Weighted Anderson clusters for the spin-½ Heisenberg kagome strip

Each cell n ∈ ℤ has spins aₙ, bₙ, cₙ, dₙ and fₙ of length ½ (ħ = 1), and

H = Σₙ [aₙ·cₙ + bₙ·cₙ + cₙ·dₙ + cₙ·fₙ + aₙ·dₙ + bₙ·fₙ + dₙ·aₙ₊₁ + fₙ·bₙ₊₁].

Bound the ground-state energy per cell, e, by sharing each coupling among its copies in a finite cluster, equally and then optimally.

Gaps come from the printed, rounded bounds.

If the translates of K add up to H, then e is at least K's lowest level. All bounds are verified and rounded outwards. On the consecutive sites a₁, b₁, c₁, d₁, f₁, a₂, b₂ (written a₁…b₂), equal shares give

K = a₁·c₁ + b₁·c₁ + c₁·d₁ + c₁·f₁ + a₁·d₁ + b₁·f₁ + d₁·a₂ + f₁·b₂.

The sectors of K begin at −2.6733 for total spin ½ (14 multiplets), −2.026 for 3/2 (14), −0.599 for 5/2 (6) and 2 for 7/2 (1). So e ≥ −2.674.

On a₁…c₂, equal shares give

K = (1/2) (a₁·c₁ + a₂·c₂ + b₁·c₁ + b₂·c₂) + c₁·d₁ + c₁·f₁ + a₁·d₁ + b₁·f₁ + d₁·a₂ + f₁·b₂.

The sectors of K begin at −2.572 for total spin 0 (14 multiplets), −2.6404 for 1 (28), −2.053 for 2 (20), −0.311 for 3 (7) and 2 for 4 (1). So e ≥ −2.641.

The lowest multiplet has ⟨a₁·c₁⟩ = 0.21 and ⟨a₂·c₂⟩ = −0.45; ⟨b₁·c₁⟩ = 0.21 and ⟨b₂·c₂⟩ = −0.45. To first order, moving part of a positive coupling to a copy with a higher mean raises the level. Optimizing and rounding gives

K = 0.6 a₁·c₁ + 0.4 a₂·c₂ + 0.6 b₁·c₁ + 0.4 b₂·c₂ + c₁·d₁ + c₁·f₁ + a₁·d₁ + b₁·f₁ + d₁·a₂ + f₁·b₂.

The sectors of K begin at −2.504 for total spin 0, −2.51204 for 1, −2.041 for 2, −0.339 for 3 and 2 for 4. So e ≥ −2.513. This cluster's −2.503 in the table below uses the shares before rounding.

Matrix-product states of bond dimension χ give e ≤ −1.790 (χ = 2), −2.175 (χ = 4), −2.264 (χ = 8), −2.291 (χ = 16), −2.295 (χ = 32) and −2.296 (χ = 48). For 13 of the 32 clusters tried, picked by their results, the table has the lower bound with equal shares, that level's total spin, and the bound with optimized shares. A gap is the distance to −2.296 as a fraction of |e| ≈ 2.296.

cluster | spins | states | equal shares | total spin | gap | optimized | gap | time
a₁…b₂ | 7 | 128 | −2.674 | ½ | 16% | −2.674 | 16% | 0.03 s
a₁…c₂ | 8 | 256 | −2.641 | 1 | 15% | −2.503 | 9.0% | 0.03 s
d₁…b₃ | 9 | 512 | −2.424 | ½ | 5.6% | −2.424 | 5.6% | 0.03 s
c₁…b₃ | 10 | 1024 | −2.868 | 0 | 25% | −2.424 | 5.6% | 0.1 s
a₁…a₃ | 11 | 2048 | −2.589 | ½ | 13% | −2.386 | 3.9% | 0.3 s
a₁…b₃ | 12 | 4096 | −2.503 | 0 | 9.0% | −2.347 | 2.2% | 0.2 s
b₁…c₃ | 12 | 4096 | −2.723 | 0 | 19% | −2.386 | 3.9% | 0.5 s
c₁…d₃ | 12 | 4096 | −2.723 | 0 | 19% | −2.386 | 3.9% | 0.6 s
d₁…f₃ | 12 | 4096 | −2.503 | 0 | 9.0% | −2.347 | 2.2% | 0.3 s
f₁…a₄ | 12 | 4096 | −2.521 | 0 | 9.8% | −2.356 | 2.6% | 0.4 s
a₁…c₃ | 13 | 8192 | −2.499 | ½ | 8.8% | −2.347 | 2.2% | 0.5 s
d₁…b₄ | 14 | 16384 | −2.423 | 0 | 5.5% | −2.345 | 2.1% | 2 s
a₁…d₃ | 14 | 16384 | −2.480 | 0 | 8.0% | −2.340 | 1.9% | 2 s

So −2.340 ≤ e ≤ −2.296. The lower bound comes from the row a₁…d₃, whose shares are listed below. Optimized, a₁…a₃ already beats the −2.423 of 14 spins with equal shares. The cluster b₁…c₃, which cuts a₁·c₁, a₁·d₁, f₀·b₁ on the left and c₃·d₃, c₃·f₃, a₃·d₃, b₃·f₃ on the right, leaves an optimized gap of 0.090, which is 1.8 times the 0.051 of a₁…b₃, which cuts d₀·a₁, f₀·b₁ on the left and a₃·c₃, b₃·c₃, a₃·d₃, b₃·f₃ on the right.

On a₁…d₃, the rounded shares below, listed from left to right, prove e ≥ −2.340. At the optimum, some state of the lowest level gives all copies of a term one mean. The means are uncertified.

term | copies' means at equal shares | new shares | common mean at the optimum | trial state
aₙ·cₙ | −0.64, −0.18, −0.06 | 0.19, 0.62, 0.19 | −0.261 | −0.248
bₙ·cₙ | −0.20, −0.30, −0.27 | 0.23, 0.74, 0.03 | −0.250 | −0.248
cₙ·dₙ | 0.04, −0.14, −0.63 | 0.33, 0.59, 0.08 | −0.244 | −0.248
cₙ·fₙ | −0.09, −0.28 | 0.45, 0.55 | −0.234 | −0.248
aₙ·dₙ | −0.11, −0.09, 0.01 | 0.26, 0.57, 0.17 | −0.079 | −0.071
bₙ·fₙ | −0.35, −0.03 | 0.38, 0.62 | −0.109 | −0.071
dₙ·aₙ₊₁ | −0.67, −0.70 | 0.54, 0.46 | −0.583 | −0.582
fₙ·bₙ₊₁ | −0.53, −0.59 | 0.79, 0.21 | −0.579 | −0.582

Periodic rings have the uncertified energies per cell −2.4237 for 2 cells (below [−2.340, −2.296]) and −2.2776 for 3 (above).

With coupling J on fₙ·bₙ₊₁, the cluster a₁…c₂ has these rounded best shares. The upper bounds use χ ≤ 16.

J | equal-share bound | shares of aₙ·cₙ | bₙ·cₙ | e ≥ | e ≤
0.25 | −2.449 | 0.6, 0.4 | 0.9, 0.1 | −2.137 | −1.970
0.5 | −2.493 | 0.6, 0.4 | 0.8, 0.2 | −2.257 | −2.026
1.5 | −2.889 | 0.62, 0.38 | 0.5, 0.5 | −2.799 | −2.597
2 | −3.251 | 0.6, 0.4 | 0.4, 0.6 | −3.121 | −2.926